Temple and Lehmann bounds for a linear potential with a Yukawa centre in the s wave

In the continuum in three dimensions, H = −∇² + V(r) (ħ = 1, mass ½), with V(r) = r − e^(−0.5r)/r. Bound the lowest level E with ℓ = 0, using N-term polynomials in r times r e^(−r) or in r² times r e^(−0.35r²) as reduced radial functions. Errors are relative to the kinetic energy.

Bounds are rounded outwards (lower ones down, upper ones up), and Temple's parameter ρ is rounded down. Errors and the gap come from the printed numbers.

Temple's bound, E ≥ ⟨H⟩ − σ²/(ρ − ⟨H⟩) with σ² = ⟨H²⟩ − ⟨H⟩², follows from (H − E)(H − ρ) ≥ 0. It needs a ρ above ⟨H⟩ and no higher than the rest of this sector's spectrum. Interval arithmetic shows V ≥ 4.606 − 0.02926404/sinh²(0.39r) − 5.20286949 sech²(0.39r). That Pöschl–Teller potential, a constant plus α²s(s − 1)/sinh²(αr) − α²b(b + 1) sech²(αr) with α = 0.39, s = 0.74 and b = 5.37, adds −α²(b − s − 2n)² to that constant for n nodes. It therefore has its second level at 4.606 − (0.39·2.63)² ≈ 3.554, so take ρ = 3.55. For reference, node counting gives 1.7705813 < E < 1.7705814, with a kinetic energy near 1.12. The tables give the N-term Ritz upper bound, that state's variance and Temple bound, and Lehmann's lower bound. Brackets give errors from the middle of the node count's interval.

For u = r e^(−r), Hu/u = 2/r − 1 + r − e^(−0.5r)/r. ⟨1/r⟩ = 1, ⟨r⟩ = 3/2 = 1.5 and ⟨e^(−0.5r)/r⟩ = 0.64, so ⟨H⟩ ≈ 1.86000. The square is 4/r² − 4/r + 5 − 2r + r² − 4e^(−0.5r)/r² + 2e^(−0.5r)/r − 2e^(−0.5r) + e^(−r)/r², so ⟨H²⟩ ≈ 8.0000 − 4.0000 + 5.0000 − 3.0000 + 3.0000 − 6.4000 + 1.2800 − 1.0240 + 1.3333 ≈ 4.1893 and σ² ≈ 0.7297. Temple subtracts 0.7297/1.690 ≈ 0.4318.
With u normalized and ru added, the matrices of 1, H and H² are S ≈ [[1, 1.5], [1.5, 3]], H ≈ [[1.86, 2.988], [2.988, 7.8856]] and G ≈ [[4.18933, 5.59964], [5.59964, 26.523]]. From the unrounded entries, Ritz's equation is λ² − 6.00213λ + 7.65210 ≈ 0. Lehmann's bound, the best Temple bound in the span, is the root below ρ of det(G − ρH − λ(H − ρS)), here λ² − 18.0417λ + 27.2591 ≈ 0.
N | Ritz | its σ² | its Temple bound | Lehmann
1 | 1.860 (8.0%) | 0.730 | 1.42 (31%) | 1.42 (31%)
2 | 1.838 (6.0%) | 1.177 | 1.15 (55%) | 1.66 (9.9%)
3 | 1.794 (2.1%) | 0.256 | 1.64 (12%) | 1.756 (1.3%)
4 | 1.77261 (0.18%) | 0.0173 | 1.7628 (0.69%) | 1.7669 (0.33%)
6 | 1.77112 (0.048%) | 0.0208 | 1.759 (1.0%) | 1.7687 (0.17%)
8 | 1.770593 (0.0010%) | 0.000265 | 1.77044 (0.013%) | 1.770515 (0.0059%)
At N = 8 (40 ms), the Ritz state's innermost 1% of probability carries 52% of σ², and its outermost 1% carries 33%. The node count's ρ = 3.76 would take Lehmann's bound to 1.770545 (0.0032%).

For u = r e^(−0.35r²), Hu/u = 2.1 + r − 0.49r² − e^(−0.5r)/r. ⟨r⟩ = 2√70/(7√π) ≈ 1.34867, ⟨r²⟩ = 15/7 ≈ 2.14286 and ⟨e^(−0.5r)/r⟩ ≈ 0.576360, so ⟨H⟩ ≈ 1.82231. The square is 4.41 + 4.2r − 1.058r² − 0.98r³ + 0.2401r⁴ − 4.2e^(−0.5r)/r − 2e^(−0.5r) + 0.98r e^(−0.5r) + e^(−r)/r², so ⟨H²⟩ ≈ 4.4100000 + 5.6644185 − 2.2671429 − 3.7762790 + 1.8375000 − 2.4207103 − 1.0591552 + 0.6215513 + 0.7964220 ≈ 3.8066044 and σ² ≈ 0.48579. Temple subtracts 0.48579/1.7277 ≈ 0.2812.
Adding r²u gives S ≈ [[1, 2.14286], [2.14286, 7.65306]], H ≈ [[1.82231, 3.96911], [3.96911, 20.9195]] and G ≈ [[3.8066, 7.99865], [7.99865, 68.7683]]. From the unrounded entries, Ritz's equation is λ² − 5.83272λ + 7.30688 ≈ 0. Lehmann's is λ² − 7.45755λ + 9.21442 ≈ 0.
N | Ritz | its σ² | its Temple bound | Lehmann
1 | 1.823 (4.7%) | 0.486 | 1.54 (21%) | 1.54 (21%)
2 | 1.822 (4.6%) | 0.495 | 1.53 (21%) | 1.56 (19%)
3 | 1.790 (1.7%) | 0.394 | 1.56 (19%) | 1.63 (13%)
4 | 1.786 (1.4%) | 0.378 | 1.57 (18%) | 1.64 (12%)
6 | 1.7787 (0.72%) | 0.328 | 1.59 (16%) | 1.66 (9.9%)
8 | 1.7759 (0.47%) | 0.295 | 1.60 (15%) | 1.66 (9.9%)
At N = 8 (1.4 s), the Ritz state's innermost 1% of probability carries 82% of σ², and its outermost 1% carries 1%.

With ρ = 3.55, the tables give at best 1.770515 ≤ E ≤ 1.770593, a gap of 0.0070%.